Certifying the spin gap of a C₁₂H₁₀ hydrocarbon with one square and one pentagon in the Pariser–Parr–Pople model

The molecule is C₁₂H₁₀, with the SMILES C=CC1=C(C=C)C2=CC(=C)C=C21. Its 12 carbons, numbered in that order, have one π orbital each, and the 13 bonds are 1–2–3–4–5–6, 7–8–9–10, 11–12, 3–12, 4–7, 7–12 and 9–11. The Hamiltonian is H = −t Σ hᵢⱼ + U Σ nᵢ↑nᵢ↓ + Σ Vᵢⱼ(nᵢ − 1)(nⱼ − 1), where hᵢⱼ = Σσ (c†ᵢσ cⱼσ + h.c.) hops along a bond. Here t = 2.4 eV and U = 11.26 eV. The geometry is idealized as flat, with bonds of 1.4 Å, regular rings, radial bonds from the rings and 120° angles in the chains; 1–2–3–4 and 3–4–5–6 are trans. The last sum has each pair of atoms once. At r Å apart, Vᵢⱼ is Ohno's form U/√(1 + (Ur/14.4)²) rounded to 0.01 eV, which at the shortest distances gives 7.59 eV at 1.40 Å, 6.11 eV at 1.98 Å and 5.54 eV at 2.265 Å.

For 12 π electrons in this finite lattice model, E(S) is the lowest energy with total spin S. Which spin lies lowest, and by how much?

Bounds are rounded outwards (lower ones down, upper ones up). Gaps and ratios come from the rounded numbers.

The Hückel levels are −6.1076, −4.2202, −3.2049, −2.4000, −1.7149, −0.5936, 0.8144, 0.8884, 3.0258, 3.1045, 4.5285 and 5.8796 eV, so 12 free electrons close a shell below a gap of 1.4080 eV. Atom by atom, the frontier orbitals are (0.39, 0.10, −0.36, −0.36, 0.10, 0.39, 0.18, 0.23, −0.12, −0.49, 0.23, 0.18) at −0.5936 eV and (0.45, −0.15, −0.40, 0.40, 0.15, −0.45, 0.11, −0.32, 0, 0, 0.32, −0.11) at 0.8144 eV. The odd ring on atoms 7, 8, 9, 11 and 12 puts the graph outside Lieb's theorem. The table has the first four of the seven possible spins.

S | multiplets | free electrons | E(S) ≤ (Lanczos vector)
0 | 226,512 | −36.48 | −25.893
1 | 382,239 | −35.07 | −24.781
2 | 196,625 | −32.47 | −23.094
3 | 44,044 | −27.05 | −19.035

The trial states suggest Δ = E(1) − E(0) ≈ 1.112 eV, but a positive lower bound on Δ needs a lower bound on E(1) above −25.893 eV. We minimize ⟨H⟩ over moments for which ⟨A†B⟩ is a positive semidefinite matrix, and verify the dual solution in interval arithmetic. The sector enters as ⟨A†Z⟩ = 0 for Z = Σnᵢ − 12 and the total Sᶻ − S and S⁺, which annihilate a multiplet's top state. Moments are averaged over the symmetry (1↔6, 2↔5, 3↔4, 7↔12, 8↔11). Rung 0 draws A and B from 1, cᵢσ, nᵢ, nᵢ↑nᵢ↓, cᵢ↑cᵢ↓ and the spins Sᵢ, and each later rung adds a family, all together with adjoints, spin-rotated images and i ↔ j.

rung | added | moments | seconds | E(0) ≥ | E(1) ≥ | Δ ≥ | Δ ≤
0 | – | 261 and 474 | 0.4 | −36.452 | −34.936 | −9.043 | 11.671
1 | nᵢ↓cᵢ↑ on the 12 atoms | 364 and 680 | 0.7 | −30.644 | −29.879 | −3.986 | 5.863
2 | c†ᵢσ cⱼσ′ and cᵢσ cⱼσ′ on the 13 bonds | 848 and 1960 | 8.6 | −28.219 | −27.271 | −1.378 | 3.438
3 | Sᶻᵢcⱼ↑ + S⁻ᵢcⱼ↓ on the 13 bonds | 1231 and 2726 | 15 | −27.531 | −26.602 | −0.709 | 2.750
4 | nᵢcⱼ↑ on the 13 bonds | 1856 and 3997 | 41 | −27.030 | −26.192 | −0.299 | 2.249

No rung proves Δ > 0: the last leaves 1.411 eV between the bounds on E(1), which is 1.3 times the expected gap. The differences of each rung's two lower bounds, 0.765, 0.948, 0.929 and 0.838 eV from rung 1 on, are only estimates. At rung 2, a rotation-invariant mixture with only ⟨S²⟩ ≥ 2 has 848 moments and gives E(1) ≥ −28.171 eV, a loss of 0.900 eV. Keeping Sᶻ = 1 but dropping the condition on S⁺ gives −27.311 eV, a loss of 0.040 eV.

Some uncertified moments at rung 4, beside the symmetry-averaged trial states', are:

moment | S = 0, optimum | S = 0, trial | S = 1, optimum | S = 1, trial
⟨Sᶻ₁⟩ | 0.000 | 0.000 | 0.151 | 0.208
⟨Sᶻ₂⟩ | 0.000 | 0.000 | −0.015 | −0.039
⟨Sᶻ₃⟩ | 0.000 | 0.000 | 0.105 | 0.169
⟨Sᶻ₇⟩ | 0.000 | 0.000 | 0.038 | −0.030
⟨Sᶻ₈⟩ | 0.000 | 0.000 | 0.091 | 0.129
⟨Sᶻ₉⟩ | 0.000 | 0.000 | −0.010 | −0.059
⟨Sᶻ₁₀⟩ | 0.000 | 0.000 | 0.268 | 0.188
⟨h₁₂⟩ | 1.600 | 1.678 | 1.460 | 1.428
⟨h₂₃⟩ | 0.921 | 0.809 | 1.046 | 1.094
⟨h₃₄⟩ | 1.052 | 1.228 | 0.795 | 0.481
⟨h₃,₁₂⟩ | 0.832 | 0.715 | 0.889 | 0.941
⟨h₇₈⟩ | 1.381 | 1.499 | 1.205 | 1.324
⟨h₇,₁₂⟩ | 0.691 | 0.598 | 0.750 | 0.553
⟨h₈₉⟩ | 0.908 | 0.784 | 1.000 | 0.825
⟨h₉,₁₀⟩ | 1.355 | 1.503 | 1.130 | 1.429
electrons per orbital at −1.7149 | 1.885 | 1.904 | 1.771 | 1.846
electrons per orbital at −0.5936 | 1.651 | 1.737 | 1.178 | 1.072
electrons per orbital at 0.8144 | 0.253 | 0.205 | 0.575 | 0.918
electrons per orbital at 0.8884 | 0.246 | 0.203 | 0.542 | 0.237

For the plain Hubbard model on the same graph, in units of t, the first rungs give these lower bounds on Δ.

model | E(0) ≤ | E(1) ≤ | difference | rung 1 | rung 2
Hubbard, U = 1t | −12.448 | −11.948 | 0.500 | 0.170 | 0.181
Hubbard, U = 2t | −10.187 | −9.762 | 0.425 | −0.306 | −0.270
Hubbard, U = 4t | −7.008 | −6.741 | 0.267 | −0.933 | −0.853